How much charge puts NeH¹⁰⁺'s 3dδ level at −50/9?

An electron in ℝ³ has H = −½Δ − λ(10/r_A + 1/r_B) in atomic units, with A and B fixed 1.5 apart. 3dδ is the lowest level with axial angular momentum 2. We enclose the coupling λ at which its energy is −50/9.

Bounds are rounded outwards (lower ones down, upper ones up), and the denominator ⟨P·WP⟩ is rounded down. Gaps come from the printed bounds.

Put ξ = (r_A+r_B)/1.5, η = (r_B−r_A)/1.5 and ψ = (x+iy)²e^(−2.5ξ)P(ξ,η), with AB along z. Times 2r_Ar_B, the equation becomes LP = λWP, with W = 16.5ξ + 13.5η ≥ 3 and
LP = −(ξ²−1)(P_ξξ − 5P_ξ) − 6ξ(P_ξ − 2.5P) − (1−η²)(P_ηη − 6.25P) + 6ηP_η.
L is symmetric for the weight [(ξ²−1)(1−η²)]²e^(−5ξ), under which ξ and η are independent, with ⟨ξ⟩ = 73/43, ⟨ξ²⟩ = 653/215, ⟨η²⟩ = 1/7, ⟨η⁴⟩ = 1/21, ⟨η⁶⟩ = 5/231, ⟨η⁸⟩ = 5/429, ⟨η¹⁰⟩ = 1/143 and ⟨η¹²⟩ = 1/221.

λ is the lowest eigenvalue of this problem, and Temple's bound needs a floor ρ under the second. The values of 1/λ are the eigenvalues of the attraction relative to −½Δ + 50/9. For one charge Z they are (3/10)Z times 1/3 (once), 1/4, 1/5, …, from hydrogen's levels at m = 2. By Weyl's inequality, the sum's second is at most A's second plus B's first. So 1/λ₂ ≤ (3)(1/4) + (3/10)(1/3), and ρ = 20/17 will do. Adding the two top ones already gives λ ≥ 10/11.

L acts as
L(1) = 6.25 + 15ξ − 6.25η²,
L(η) = 12.25η + 15ξη − 6.25η³,
L(η²) = −2 + 20.25η² + 15ξη² − 6.25η⁴,
L(η³) = −6η + 30.25η³ + 15ξη³ − 6.25η⁵,
L(η⁴) = −12η² + 42.25η⁴ + 15ξη⁴ − 6.25η⁶,
so P = 4 + 9η + 11η² + 8η³ + 3η⁴ has LP = 3 + 60ξ + 62.25η + 135ξη + 161.75η² + 165ξη² + 185.75η³ + 120ξη³ + 58η⁴ + 45ξη⁴ − 50η⁵ − 18.75η⁶ and WP = 66ξ + 54η + 148.5ξη + 121.5η² + 181.5ξη² + 148.5η³ + 132ξη³ + 108η⁴ + 49.5ξη⁴ + 40.5η⁵.
Then ⟨P·LP⟩/⟨P·WP⟩ ≈ 1875.40/1973.76, the mean, is between 0.9501 and 0.9502, so λ ≤ 0.9502. The residual f = LP − 0.95WP is
3 − 2.7ξ + 10.95η − 6.075ξη + 46.325η² − 7.425ξη² + 44.675η³ − 5.4ξη³ − 44.6η⁴ − 2.025ξη⁴ − 88.475η⁵ − 18.75η⁶.
Averaged over η, f² is about 90.09 − 88.35ξ + 25.89ξ², and its exact coefficients give ⟨f²⟩ ≤ 18.8. The variance is at most ⟨f²/W⟩/⟨P·WP⟩, and W ≥ 3 puts that under 18.8/(3×1973.76) ≤ 0.00318. Temple's bound, mean − variance/(ρ − mean), is λ ≥ 0.9501 − 0.00318/(20/17 − 0.9502) ≥ 0.936.

Goerisch's device recovers what W ≥ 3 wastes: for any polynomial w, ⟨f²/W⟩ ≤ 2⟨fw⟩ − ⟨Ww²⟩ + ⟨(f−Ww)²⟩/3. From 6.27 at w = 0, the best w of degrees (0,1) in ξ and η gives 6.17 (λ ≥ 0.9362), (1,2) gives 4.99 (λ ≥ 0.9389), (1,4) gives 0.989 (λ ≥ 0.9478), (2,6) gives 0.582 (λ ≥ 0.9487) and (4,8) gives 0.571 (λ ≥ 0.9488).

At w = 0, dropping any term but the 4 from 4 + 9η + 11η² + 8η³ + 3η⁴ leaves only λ ≤ 1.05 without 9η, only λ ≤ 0.996 without 11η², [0.488, 0.964] without 8η³ and [0.902, 0.952] without 3η⁴.

Lehmann's method maximizes Temple's bound over all P of given degrees in ξ and η, still with ρ = 20/17. The small w has the same degrees as P, and the large w, which the gap refers to, one more in ξ and two more in η. Each row raises whichever degree turns out to help more.
degrees | λ ≥ (small w) | λ ≥ (large w) | λ ≤ | gap/λ | time
(0,0) | none | 0.405 | 1.101 | 73% | 2 ms
(0,1) | 0.602 | 0.907 | 0.987 | 8.4% | 3 ms
(0,2) | 0.896 | 0.940 | 0.957 | 1.8% | 5 ms
(0,3) | 0.9368 | 0.9472 | 0.9506 | 0.36% | 7 ms
(0,4) | 0.94548 | 0.94911 | 0.94989 | 0.082% | 9 ms
(0,5) | 0.94687 | 0.94941 | 0.94984 | 0.045% | 10 ms
(1,5) | 0.949482 | 0.949637 | 0.949681 | 0.0046% | 40 ms
(1,6) | 0.949561 | 0.949657 | 0.949678 | 0.0022% | 50 ms
(2,6) | 0.9496621 | 0.9496722 | 0.9496750 | 0.00029% | 0.1 s

By scaling, charges 10 and 1 at the distance 1.5λ have the energy (−50/9)/λ². By the virial theorem, distance times energy falls as they part, so NeH¹⁰⁺ at 1.5 has 3dδ below (−50/9)/0.949675 ≤ −5.849.